Is there a gap in a qubit chain with the moves 001 ↔ 100 and 101 ↔ 110?

Each site of an infinite chain has the states |0⟩, |1⟩, and H = Σhᵢ, where hᵢ acts on 3 consecutive sites as P₁ + P₂ + P₃, with orthogonal projectors on
P₁: |001⟩ − 2|100⟩
P₂: 2|101⟩ + 3|110⟩
P₃: the span of |011⟩, |111⟩
Bound Δ, the infimum of the positive spectrum over all finite defects and domain walls between zero-energy states.

All bounds are rounded outwards (lower ones down, upper ones up). The percentage width comes from the printed bounds, as does the percentage after “at least”, which is rounded down.

The moves conserve the count N(1). Up to period 3, the repeating pattern on which no term acts is 0.

Upper bounds. H maps a finite defect in such patterns only to other shapes and positions of it, and any positive level among these is at least Δ (z is the Bloch phase per step, tried at ±1). A search of hundreds of defects for low levels gave this example:
- …000 1 000… only hops, in steps of 2. On it 5H = 5 − 2z − 2z⁻¹. At z = 1 this is 1/5.

On 4 sites, h₁+h₂ splits the strings on which it acts into connected classes:
0001 0100 (and 1 more with this spectrum): [[1,−2], [−2,4]]/5, eigenvalues 0, 1
0011 1001 1010 1100: [[78,−26,0,0], [−26,65,0,−26], [0,0,20,30], [0,−26,30,97]]/65, characteristic polynomial 325x⁴ − 1300x³ + 1653x² − 706x + 64, eigenvalues 0.123, 0.621, 1.38, 1.88
0101 0110: [[4,6], [6,22]]/13, characteristic polynomial 13x² − 26x + 4, eigenvalues (13 − 3√13)/13, (13 + 3√13)/13
0111 (and 1 more with this spectrum): 2
1011 1101 1110: [[17,6,0], [6,13,6], [0,6,22]]/13, eigenvalues 7/13, 19/13, 2

On 5 sites, h₁+h₂+h₃ has these lowest classes:
00001 00100 10000: [[1,−2,0], [−2,5,−2], [0,−2,4]]/5, eigenvalues 0, 3/5, 7/5
00010 01000: [[1,−2], [−2,4]]/5, eigenvalues 0, 1
00011 01001 01010 01100: [[78,−26,0,0], [−26,65,0,−26], [0,0,20,30], [0,−26,30,162]]/65, characteristic polynomial 325x⁴ − 1625x³ + 2468x² − 1264x + 168, eigenvalues 0.203, 0.646, 1.47, 2.68
00101 00110 10001 10010 10100 11000: [[33,30,−26,0,0,0], [30,123,0,−26,0,0], [−26,0,65,0,−26,0], [0,−26,0,65,0,−26], [0,0,−26,0,72,30], [0,0,0,−26,30,97]]/65, characteristic polynomial (5x − 3)(5x − 7)(325x⁴ − 1625x³ + 2583x² − 1339x + 128), eigenvalues 0.122, 3/5, 0.768, 7/5, …
00111 10011 10101 10110 11001 11010 11100: [[143,−26,0,0,0,0,0], [−26,130,0,0,−26,0,0], [0,0,40,30,30,0,0], [0,0,30,130,0,30,0], [0,−26,30,0,110,0,−26], [0,0,0,30,0,65,30], [0,0,0,0,−26,30,162]]/65, eigenvalues 0.274, 0.778, 1.37, 1.89, …
01011 01101 01110: [[17,6,0], [6,26,6], [0,6,35]]/13, characteristic polynomial (x − 2)(169x² − 676x + 523), eigenvalues (26 − 3√17)/13, 2, (26 + 3√17)/13

A short certificate, checked exactly, is M = 0.3{h₁,h₂} + 0.4{h₂,h₃} + 0.3{h₃,h₄} + 0.54{h₁,h₃} + 0.46{h₂,h₄} + {h₁,h₄} + ΣᵢΣ_P aᵢ(P) Pᵢ ≥ 0, where h = ΣP:
projector | a₁, a₂, a₃, a₄ | 1 − Σa
P₁ | 0.23, 0.23, 0.23, 0.15 | 0.16
P₂ | −0.15, 0, 0.45, 0.54 | 0.16
P₃ | −0.2, 0.4, 0.35, 0.29 | 0.16
The anticommutators have total weight 1 at each distance up to 3, as in H², and farther terms commute and have products ≥ 0. So the translates of M add up to at most H² − 0.16H, and Δ ≥ 0.16.

Lower bounds. Let εₘ be the least nonzero level of m consecutive terms with open ends. Terms more than 2 apart commute, so their products are ≥ 0, and ‖h‖ ≤ 1. Squaring the block and adding its translates, as Knabe did, then gives Δ ≥ (mεₘ − 2²)/(m − 2), which no length below makes positive. More flexibly, a semidefinite program makes Σᵢⱼhᵢhⱼ/(m − |i − j|) − γΣhᵢ/m + Y⊗1 − 1⊗Y ≥ 0 on the block, where Y acts on the excited states of m − 1 terms, within each class of strings that they connect. Over all translates Y cancels and only distant products are missing, so H² ≥ γH and Δ ≥ γ.
m | largest matrix | εₘ ≥ | in the class of | unknowns in Y | γ | seconds
3 | 7 | 0.1222 | 00101 | 23 | 0.199999 | 0.08
4 | 13 | 0.1316 | 000101 | – | not run | 0.01
5 | 24 | 0.1200 | 0000101 | – | not run | 0.02
6 | 46 | 0.1208 | 00000101 | – | not run | 0.03
7 | 86 | 0.1170 | 000000101 | – | not run | 0.05
8 | 166 | 0.1170 | 0000000101 | – | not run | 0.1
9 | 314 | 0.1156 | 00000000101 | – | not run | 0.3

What mattered at m = 3. Each version of that inequality is limited by a worst block state (uncertified), whose products at distance 0, 1, … add up to about the best γ, in units of its energy. With Y = 0 it has 19, 29, 52% of its energy on successive terms, whereas Y forces equal shares.
version | % of its energy in the leading parts of h | products by distance | γ
Y = 0 | P₂: 57, P₃: 26, P₁: 17 | 1.000, −0.818, −0.674 | none
full | P₁: 100 | 1.000, ≈0, −0.800 | 0.199999

So 0.199999 ≤ Δ ≤ 1/5, a width of under 0.001% of the upper bound. The level ε₉ ≤ 0.1157, with <1, ≈0, 1, <1, 4, 4, 11, 40, 40% of its energy on successive terms, lies at least 42% below Δ: the ends put it inside the bulk gap.